Counting the bound states of the exponential well

In the continuum in three dimensions, H = −∇² + V(r) (ħ = 1, mass ½), with V(r) = −200e^(−r). For E = 0, −20 and −50, limit the number N(ℓ) of levels below E with angular momentum ℓ, and the total Σ(2ℓ + 1)N(ℓ).

Limits and their constants are rounded outwards to the digits shown (lower ones down, upper ones up), before being turned into whole counts. The tables' limits and the percentages come from the printed numbers.

In t = ln r, N(ℓ) counts the levels of −d²/dt² − q below −λ², where λ = ℓ + ½ and q = r²(E − V). At E = 0, q = 200r²e^(−r), which peaks at r ≈ 2.0. As q ≤ 108.27 ≤ 10.5², only ℓ ≤ 9 can count (Hardy). Each nodal interval needs its own share of ∫q₊^p dt, where q₊ = max(q, 0) (Bargmann for p = 1, otherwise Glaser–Martin–Grosse–Thirring):
∫q₊ dt = 200, times 1/2, gives N ≤ 100.0/λ
∫q₊² dt = 15000, times 3/16, gives N ≤ 2813/λ³
∫q₊⁴ dt = 123046875, times 945/8192, gives N ≤ 14200000/λ⁷
∫√q₊ dt = 20√2 ≈ 28.284, times 2/π, gives N ≤ 18.01, as V is monotonic (Calogero–Cohn)
Solvable wells in t, with y ∝ r^b, give both limits. Morse's c + A(2y − y²) has ⌈(√A − √(λ² − c))/|b| − ½⌉ levels. Pöschl and Teller's c + Ay/(1 + y)² has ⌈(√(A + b²/4) − 2√(λ² − c))/b − ½⌉ levels. A negative count means none. Interval arithmetic proves:
(a) Aimed at ℓ = 6, y = (r/1.9)^(5/4) allows q ≥ −144.53 + 1000y/(1 + y)², so N ≥ ⌈24.803 − 8√(λ² + 144.53)/5⌉.
(b) Aimed at ℓ = 0, y = r/2.5 allows q ≥ −8.71 + 97(2y − y²), so N ≥ ⌈9.348 − √(λ² + 8.71)⌉.
(c) Aimed at ℓ = 6, y = (r/1.9)^(5/2) allows q ≤ 25.2 + 352y/(1 + y)², so N ≤ ⌈7.022 − 4√(λ² − 25.2)/5⌉ for λ² > 25.2.
(d) Aimed at ℓ = 0, y = (r/1.7)² allows q ≤ 0.04 + 520y/(1 + y)², so N ≤ ⌈10.913 − √(λ² − 0.04)⌉.
The table has the three integral limits that depend on λ, which are to be rounded down, and the lettered ones, which are to be rounded up. Then come the range that all the limits prove, Calogero and Cohn's included, and the true N from a validated node count.
ℓ | p=1 | p=2 | p=4 | (a) | (b) | (c) | (d) | proved | N
0 | 200 | 22600 | 1820000000 | 5.55 | 6.35 | none | 10.46 | 7–11 | 9
1 | 66.7 | 834 | 832000 | 5.41 | 6.03 | none | 9.43 | 7–10 | 8
2 | 40.0 | 181 | 23300 | 5.15 | 5.48 | none | 8.43 | 6–9 | 7
3 | 28.6 | 65.7 | 2210 | 4.76 | 4.76 | none | 7.42 | 5–8 | 6
4 | 22.3 | 30.9 | 381 | 4.26 | 3.96 | none | 6.42 | 5–7 | 6
5 | 18.2 | 16.91 | 93.3 | 3.65 | 3.10 | 5.23 | 5.42 | 4–6 | 5
6 | 15.4 | 10.3 | 28.97 | 2.93 | 2.20 | 3.72 | 4.42 | 3–4 | 4
7 | 13.4 | 6.67 | 10.7 | 2.13 | 1.28 | 2.57 | 3.42 | 3 | 3
8 | 11.8 | 4.59 | 4.43 | 1.24 | 0.35 | 1.54 | 2.42 | 2 | 2
9 | 10.6 | 3.29 | 2.04 | 0.28 | −0.60 | 0.57 | 1.42 | 1 | 1
The total, 369, is bracketed by 7 + 21 + 30 + 35 + 45 + 44 + 39 + 45 + 34 + 19 = 319 and 11 + 30 + 45 + 56 + 63 + 66 + 52 + 45 + 34 + 19 = 421. For ℓ ≤ 9, Bargmann alone allows 1957, and all the integrals 952. Numerically, as λ rises from ½, N drops at λ ≈ 0.858, 2.189, 3.421, 4.590, 5.713, 6.801, 7.860, 8.896 and 9.912. These have Σλ ≈ 50.240 and Σλ³ ≈ 2812.3, which are 50% and 99.98% of their Lieb–Thirring limits, 100.0 and 2813.

At E = −20, q = 200r²e^(−r) − 20r², which peaks at r ≈ 1.3 and vanishes at 2.30. As q ≤ 58.34 ≤ 8.5², only ℓ ≤ 7 can count. The integrals are about 80.929, 3281.5, 7851100 and 15.661, so N ≤ 40.47/λ, 615.3/λ³, 905700/λ⁷ and 9.98.
(a) Aimed at ℓ = 5, y = (r/1.3)^(5/4) allows q ≥ −9.12 + 67(2y − y²), so N ≥ ⌈6.048 − 4√(λ² + 9.12)/5⌉.
(b) Aimed at ℓ = 0, y = (r/1.4)^(3/2) allows q ≥ −0.44 + 54(2y − y²), so N ≥ ⌈4.398 − 2√(λ² + 0.44)/3⌉.
(c) Aimed at ℓ = 5, y = (r/1.2)³ allows q ≤ 14.21 + 184y/(1 + y)², so N ≤ ⌈4.050 − 2√(λ² − 14.21)/3⌉ for λ² > 14.21.
(d) Aimed at ℓ = 0, y = (r/1.2)² allows q ≤ 0.02 + 236y/(1 + y)², so N ≤ ⌈7.198 − √(λ² − 0.02)⌉.
ℓ | p=1 | p=2 | p=4 | (a) | (b) | (c) | (d) | proved | N
0 | 80.94 | 4930 | 116000000 | 3.59 | 3.84 | none | 6.72 | 4–7 | 5
1 | 26.98 | 183 | 53100 | 3.35 | 3.30 | none | 5.71 | 4–6 | 4
2 | 16.2 | 39.4 | 1490 | 2.91 | 2.67 | none | 4.71 | 3–5 | 4
3 | 11.6 | 14.4 | 141 | 2.34 | 2.02 | none | 3.71 | 3–4 | 3
4 | 8.994 | 6.76 | 24.3 | 1.71 | 1.36 | 2.42 | 2.71 | 2–3 | 2
5 | 7.36 | 3.70 | 5.95 | 1.02 | 0.70 | 1.39 | 1.70 | 2 | 2
6 | 6.23 | 2.25 | 1.85 | 0.31 | 0.04 | 0.52 | 0.70 | 1 | 1
7 | 5.40 | 1.46 | 0.68 | −0.43 | −0.63 | −0.27 | −0.30 | 0 | 0
The total, 111, is bracketed by 4 + 12 + 15 + 21 + 18 + 22 + 13 = 105 and 7 + 18 + 25 + 28 + 27 + 22 + 13 = 140.

At E = −50, q = 50r²(4e^(−r) − 1), which peaks at r ≈ 0.84 and vanishes at 1.39. As q ≤ 25.65 ≤ 5.5², only ℓ ≤ 4 can count. The integrals are about 32.640, 574.90, 263810 and 9.6853, so N ≤ 16.32/λ, 107.8/λ³, 30440/λ⁷ and 6.17.
(a) Aimed at ℓ = 3, y = (r/0.84)^(5/4) allows q ≥ −8.53 + 34(2y − y²), so N ≥ ⌈4.164 − 4√(λ² + 8.53)/5⌉.
(b) Aimed at ℓ = 0, y = (r/0.84)^(3/2) allows q ≥ −0.93 + 25(2y − y²), so N ≥ ⌈17/6 − 2√(λ² + 0.93)/3⌉.
(c) Aimed at ℓ = 3, y = (r/0.76)⁴ allows q ≤ 7.9 + 84y/(1 + y)², so N ≤ ⌈1.846 − √(λ² − 7.9)/2⌉ for λ² > 7.9.
(d) Aimed at ℓ = 0, y = (r/0.65)^(5/2) allows q ≤ 0.21 + 124y/(1 + y)², so N ≤ ⌈3.983 − 4√(λ² − 0.21)/5⌉.
ℓ | p=1 | p=2 | p=4 | (a) | (b) | (c) | (d) | proved | N
0 | 32.7 | 863 | 3900000 | 1.79 | 2.10 | none | 3.83 | 3–4 | 3
1 | 10.9 | 31.95 | 1790 | 1.53 | 1.64 | none | 2.85 | 2–3 | 2
2 | 6.53 | 6.90 | 49.9 | 1.08 | 1.04 | none | 2.02 | 2–3 | 2
3 | 4.67 | 2.52 | 4.74 | 0.51 | 0.41 | 0.81 | 1.21 | 1 | 1
4 | 3.63 | 1.19 | 0.82 | −0.13 | −0.24 | 0.09 | 0.41 | 0 | 0
The total, 26, is bracketed by 3 + 6 + 10 + 7 = 26 and 4 + 9 + 15 + 7 = 35.